Weighted clusters for the spin-1/2 J–Q model on the spinel lattice, J = (1, 1), Q = 2

Spins 1/2 sit on the infinite spinel lattice (a pyrochlore lattice coupled to a diamond lattice's sites). Its 3D cell has six sites (A1 to A4, B1, B2), and A2(0,0,1) is A2 shifted by (0,0,1) cells. Each cell's 36 bonds form two symmetry classes:
class 1, J₁ = 1: A1–A2, A1–A2(0,0,1), A1–A3, A1–A3(−1,0,0), A1–A4, A1–A4(0,−1,0), A2–A3, A2–A3(−1,0,−1), A2–A4, A2–A4(0,−1,−1), A3–A4, A3–A4(1,−1,0) (between octahedral sites, making a connected net)
class 2, J₂ = 1: A1–B1(−1,0,0), A1–B1(0,−1,0), A1–B1(0,0,1), A1–B2, A1–B2(−1,1,0), A1–B2(−1,0,−1), A2–B1, A2–B1(−1,0,0), A2–B1(0,−1,0), A2–B2(0,0,−1), A2–B2(−1,0,−1), A2–B2(−1,1,−1), A3–B1, A3–B1(0,−1,0), A3–B1(0,0,1), A3–B2, A3–B2(0,1,0), A3–B2(0,0,−1), A4–B1, A4–B1(−1,0,0), A4–B1(0,0,1), A4–B2(0,1,0), A4–B2(−1,1,0), A4–B2(−1,1,−1) (between octahedral and tetrahedral sites, making a connected net)
H = Σ J Sᵢ·Sⱼ − Q Σ R counts each bond once, with Q = 2 and ħ = 1. Each cell has a term R on the rings A1–A2–A3–A4, A1–A2–A4–A3, A1–A2(0,0,1)–A3(−1,0,0)–A4(0,−1,0), A1–A2(0,0,1)–A4(0,−1,0)–A3(−1,0,0), A1–A3(−1,0,0)–A2(0,0,1)–A4(0,−1,0) and A1–A3–A2–A4. On a ring 1–2–3–4, R = Π₁₂Π₃₄ + Π₁₄Π₂₃, with the singlet projector Πᵢⱼ = 1/4 − Sᵢ·Sⱼ. Bound the ground-state energy per site, e.

Bounds are rounded outwards (lower ones down, upper ones up). Gaps and percentages come from the printed numbers.

Let c₁, c₂ be the means of ⟨S·S⟩ over each class and r that of ⟨R⟩ over the rings. Then e = 2c₁ + 4c₂ − 2r. One bond has S·S = −3/4, 1/4 at total spin 0, 1, with levels −0.75, 0.25. R lies between 0 and 3/2. Term by term, e ≥ −6 × 0.75 − 3 = −7.5000.

Any state bounds e from above. These repeat a unit along the given cell vectors, perhaps with commuting or disjoint gates on top, so that interval arithmetic can evaluate them on the infinite lattice.
optimized unit | repeated by | e ≤
18 unentangled spins | (1,0,0) (1,−1,1) (0,1,2) | −1.0586
one 16-site and two 1-site clusters | (1,0,0) (1,−1,1) (0,1,2) | −1.4540
one 16-site and two 1-site clusters joined by three 4-site gates | (1,0,0) (1,−1,1) (0,1,2) | −1.5181

For Anderson's cluster bound, spread one cell's total couplings, 12 for c₁, 24 for c₂ and −12 for r, over the matching terms in a cluster, to make an operator W. Averaged over its symmetry copies, ⟨W⟩ = 6e in the ground state, so e ≥ λ/6 for its lowest eigenvalue λ. The weights can be tuned, and other terms added with weights that cancel over equivalent places, since neither changes that average. These are six of 50 clusters tried with tuned weights, each the best trade-off of bound and simplicity in its size range, except II, picked as a weaker contrast:
I, a class-2 bond with five of its 19 neighbours: A1, B1(−1,0,0), A3(−1,0,0), A2, A4, A2(0,0,1), A4(0,−1,0)
II, a class-1 tetrahedron with four of its 22 neighbours: A1, A2, A3, A4, B1, B1(−1,0,0), B1(0,−1,0), B1(0,0,1)
III, a class-2 bond with seven of its 19 neighbours: A1, B1(−1,0,0), A3(−1,0,0), A3, B2, A2, A4, A2(0,0,1), A4(0,−1,0)
IV, A1 with ten of its twelve neighbours: A1, A2, A3, A4, B1(−1,0,0), B1(0,−1,0), A3(−1,0,0), A4(0,−1,0), B2(−1,0,−1), A2(0,0,1), B1(0,0,1)
V, A1 with its twelve neighbours: A1, A2, A3, A4, A2(0,0,1), A3(−1,0,0), A4(0,−1,0), B2, B1(−1,0,0), B1(0,−1,0), B1(0,0,1), B2(−1,1,0), B2(−1,0,−1)
VI, A1 with its twelve neighbours and two further sites: A1, A2, A3, A4, A2(0,0,1), A3(−1,0,0), A4(0,−1,0), B1, B2(−1,0,0), B2, B1(−1,0,0), B1(0,−1,0), B1(0,0,1), B2(−1,1,0), B2(−1,0,−1)

The table has certified lower bounds on e, with the number of free weights in brackets. The gap is from a row's best bound to the best trial state's energy, relative to 1.2681, that state's depth below the infinite-temperature energy −0.25.
cluster | sites | bonds by class | equal weights | tuned weights | added pair terms | added four-site terms | gap | seconds
I | 7 | 9+4 | −3.3975 | −2.4880 (7) | −2.4880 (8) | −2.3756 (23) | 68% | 0.2
II | 8 | 6+12 | −2.6019 | none free | none free | none free | 85% | 0.1
III | 9 | 12+8 | −2.5420 | −2.1188 (5) | −2.1177 (7) | −2.0624 (33) | 43% | 0.5
IV | 11 | 12+16 | −2.3903 | −2.0096 (17) | −2.0072 (26) | not run | 39% | 1
V | 13 | 12+24 | −2.2883 | −1.9688 (3) | none free | −1.9305 (22) | 33% | 4
VI | 15 | 12+30 | −2.2407 | −1.9688 (4) | −1.9364 (7) | not run | 33% | 19
On V, tuned weights close 41% of the gap from −2.2883, added pair terms none and added four-site terms 5.0%. The 7 sites of I beat the 8 of II by 0.2263.

Number the sites of V from 1 to 13. Each row's terms share its weight evenly.
for | terms | equal weight | mean in a ground state of that W | tuned weight
c₁ | 1–2, 1–3, 1–4, 1–5, 1–6, 1–7 | 6 | −0.164 | 20.2
c₁ | 2–3, 2–4, 3–4, 5–6, 5–7, 6–7 | 6 | −0.229 | −8.2
c₂ | 1–8, 1–9, 1–10, 1–11, 1–12, 1–13 | 6 | 0.020 | 13.4
c₂ | 2–9, 2–10, 3–10, 3–11, 4–9, 4–11, 5–8, 5–12, 6–12, 6–13, 7–8, 7–13 | 12 | −0.128 | 7.8
c₂ | 2–13, 3–8, 4–12, 5–11, 6–9, 7–10 | 6 | −0.235 | 2.8
r | 1–2–3–4, 1–2–4–3, 1–3–2–4, 1–5–6–7, 1–5–7–6, 1–6–5–7 | −12 | 0.712 | −12
Equal weights let c₂ be −0.235 on 2–13 but 0.020 on the equivalent 1–8. Tuning gives these two terms the weights 0.47 and 2.2, and both means become −0.093 in a mixture of the tuned W's lowest states. For total Sᶻ = 1/2, 3/2, 5/2, 7/2, 9/2, W's lowest levels are −11.8159, −11.8159, −11.8140, −11.8049, −10.6589, and no other sector goes below the least of them. With these rounded weights, interval Cholesky factorization proves W ≥ −11.8159, so e ≥ −1.9694. The table's −1.9688 comes from a separate certificate, with the weights tuned to seven decimals.

The best lower bound is the table's entry for V with added four-site terms, whose certificate isn't printed. So −1.9305 ≤ e ≤ −1.5181, which is 0.4595 to 0.8719 below the unentangled state's −1.0586.
uncertified mean | optimum of cluster V | best trial state | difference × coefficient in e
c₁ | −0.1719 | −0.1463 | 0.0512
c₂ | −0.0852 | −0.0504 | 0.1392
r | 0.6228 | 0.5119 | 0.2218
The last column adds up to 0.4122, which differs from cluster V's gap of 0.4124 owing to rounding.

Retuning cluster V, without added terms, at other values of Q gives these bounds, beside its uncertified means:
Q | e ≥ | c₁ | c₂ | r
0.5 | −1.1139 | −0.12 | −0.17 | 0.43
1 | −1.3652 | −0.15 | −0.12 | 0.56
1.5 | −1.6589 | −0.17 | −0.10 | 0.61
2.5 | −2.2864 | −0.17 | −0.08 | 0.64
3 | −2.6084 | −0.18 | −0.08 | 0.65
4 | −3.2592 | −0.18 | −0.07 | 0.65
Used as a trial state at another Q, the original ground state has energy e + (−r)(Q − 2), which can't be below that row's bound. Since e ≤ −1.5181, Q = 4 gives r ≤ (−3.2592 + 1.5181)/(−2) ≤ 0.871 and Q = 0.5 gives r ≥ (−1.1139 + 1.5181)/1.5 ≥ 0.269.